Counting the bound states of the Debye-screened Cornell potential for bottom–charm mesons

In the continuum in three dimensions, H = −0.4∇² + V(r), in GeV and GeV⁻¹, for a reduced mass of 1.25, with V(r) = −0.5e^(−0.2r)/r + (1 − e^(−0.2r)). For E = 1, 0.9 and 0.7, limit the number N(ℓ) of levels below E with angular momentum ℓ, and the total Σ(2ℓ + 1)N(ℓ).

Limits and their constants are rounded outwards to the digits shown (lower ones down, upper ones up), before being turned into whole counts. The tables' limits and the percentages come from the printed numbers.

In t = ln r, N(ℓ) counts the levels of −d²/dt² − q below −λ², where λ = ℓ + ½ and q = r²(E − V)/0.4. At E = 1, q = 1.25r(1 + 2r)e^(−0.2r), which peaks at r ≈ 9.8. As q ≤ 35.55 ≤ 6.5², only ℓ ≤ 5 can count (Hardy). Each nodal interval needs its own share of ∫q₊^p dt, where q₊ = max(q, 0) (Bargmann for p = 1, otherwise Glaser–Martin–Grosse–Thirring):
∫q₊ dt = 275/4 = 68.75, times 1/2, gives N ≤ 34.38/λ
∫q₊² dt = 106875/64 ≈ 1669.9, times 3/16, gives N ≤ 313.2/λ³
∫q₊⁴ dt = 96336328125/65536 ≈ 1470000, times 945/8192, gives N ≤ 169600/λ⁷
∫√q₊ dt ≈ 17.732, times 2/π, gives N ≤ 11.29, as V is monotonic (Calogero–Cohn)
Solvable wells in t, with y ∝ r^b, give both limits. Morse's c + A(2y − y²) has ⌈(√A − √(λ² − c))/|b| − ½⌉ levels. Pöschl and Teller's c + Ay/(1 + y)² has ⌈(√(A + b²/4) − 2√(λ² − c))/b − ½⌉ levels. A negative count means none. Interval arithmetic proves:
(a) Aimed at ℓ = 4, y = √(r/9.8) allows q ≥ −84.99 + 120(2y − y²), so N ≥ ⌈21.408 − 2√(λ² + 84.99)⌉.
(b) Aimed at ℓ = 0, y = r/12 allows q ≥ −2.08 + 32(2y − y²), so N ≥ ⌈5.156 − √(λ² + 2.08)⌉.
(c) Aimed at ℓ = 4, y = (r/9.2)^(5/2) allows q ≤ 9.36 + 112y/(1 + y)², so N ≤ ⌈3.763 − 4√(λ² − 9.36)/5⌉ for λ² > 9.36.
(d) Aimed at ℓ = 0, y = (r/7.1)² allows q ≤ 0.22 + 196y/(1 + y)², so N ≤ ⌈6.518 − √(λ² − 0.22)⌉.
The table has the three integral limits that depend on λ, which are to be rounded down, and the lettered ones, which are to be rounded up. Then come the range that all the limits prove, Calogero and Cohn's included, and the true N from a validated node count.
ℓ | p=1 | p=2 | p=4 | (a) | (b) | (c) | (d) | proved | N
0 | 68.8 | 2510 | 21800000 | 2.94 | 3.62 | none | 6.35 | 4–7 | 5
1 | 22.92 | 92.8 | 9930 | 2.72 | 3.07 | none | 5.10 | 4–6 | 4
2 | 13.8 | 20.1 | 278 | 2.30 | 2.26 | none | 4.07 | 3–5 | 3
3 | 9.83 | 7.31 | 26.4 | 1.68 | 1.37 | 2.41 | 3.05 | 2–3 | 2
4 | 7.64 | 3.44 | 4.54 | 0.89 | 0.43 | 1.13 | 2.05 | 1–2 | 1
5 | 6.26 | 1.89 | 1.12 | −0.07 | −0.53 | 0.11 | 1.04 | 0–1 | 0
The total, 55, is bracketed by 4 + 12 + 15 + 14 + 9 = 54 and 7 + 18 + 25 + 21 + 18 + 11 = 100. For ℓ ≤ 5, Bargmann alone allows 391, and all the integrals 186. Numerically, as λ rises from ½, N drops at λ ≈ 1.292, 2.397, 3.461, 4.489 and 5.487. These have Σλ ≈ 17.126 and Σλ³ ≈ 313.04, which are 50% and 99.9% of their Lieb–Thirring limits, 34.38 and 313.2.

At E = 0.9, q = 1.25r(1 + 2r)e^(−0.2r) − 0.25r², which peaks at r ≈ 6.3 and vanishes at 11.7. As q ≤ 20.46 ≤ 5.5², only ℓ ≤ 4 can count. The integrals are about 30.928, 430.12, 125600 and 10.772, so N ≤ 15.47/λ, 80.65/λ³, 14490/λ⁷ and 6.86.
(a) Aimed at ℓ = 3, y = r/6.3 allows q ≥ −9.79 + 30(2y − y²), so N ≥ ⌈4.977 − √(λ² + 9.79)⌉.
(b) Aimed at ℓ = 0, y = (r/6.3)^(5/4) allows q ≥ −0.84 + 19(2y − y²), so N ≥ ⌈2.987 − 4√(λ² + 0.84)/5⌉.
(c) Aimed at ℓ = 3, y = (r/5.9)³ allows q ≤ 6.2 + 60y/(1 + y)², so N ≤ ⌈2.130 − 2√(λ² − 6.2)/3⌉ for λ² > 6.2.
(d) Aimed at ℓ = 0, y = (r/4.8)² allows q ≤ 0.18 + 96y/(1 + y)², so N ≤ ⌈4.425 − √(λ² − 0.18)⌉.
ℓ | p=1 | p=2 | p=4 | (a) | (b) | (c) | (d) | proved | N
0 | 30.94 | 646 | 1860000 | 1.80 | 2.15 | none | 4.17 | 3–5 | 3
1 | 10.4 | 23.9 | 849 | 1.50 | 1.58 | none | 2.99 | 2–3 | 2
2 | 6.19 | 5.17 | 23.8 | 0.97 | 0.85 | 1.99 | 1.97 | 1–2 | 2
3 | 4.42 | 1.89 | 2.26 | 0.28 | 0.09 | 0.50 | 0.96 | 1 | 1
4 | 3.44 | 0.89 | 0.39 | −0.51 | −0.69 | −0.36 | −0.05 | 0 | 0
The total, 26, is bracketed by 3 + 6 + 5 + 7 = 21 and 5 + 9 + 10 + 7 = 31.

At E = 0.7, q = 1.25r(1 + 2r)e^(−0.2r) − 0.75r², which peaks at r ≈ 3.8 and vanishes at 6.40. As q ≤ 8.28 ≤ 3.5², only ℓ ≤ 2 can count. The integrals are about 12.032, 65.941, 3105.6 and 6.8163, so N ≤ 6.016/λ, 12.37/λ³, 358.3/λ⁷ and 4.34.
(a) Aimed at ℓ = 0, y = (r/3.8)^(3/2) allows q ≥ 8.2(2y − y²), so N ≥ ⌈1.409 − 2λ/3⌉.
(b) Aimed at ℓ = 0, y = r/3.8 allows q ≤ 8.4(2y − y²), so N ≤ ⌈2.399 − λ⌉.
ℓ | p=1 | p=2 | p=4 | (a) | (b) | proved | N
0 | 12.1 | 98.96 | 45900 | 1.07 | 1.90 | 2 | 2
1 | 4.02 | 3.67 | 20.98 | 0.40 | 0.90 | 1 | 1
2 | 2.41 | 0.80 | 0.59 | −0.26 | −0.10 | 0 | 0
The total is exactly 2 + 3 = 5.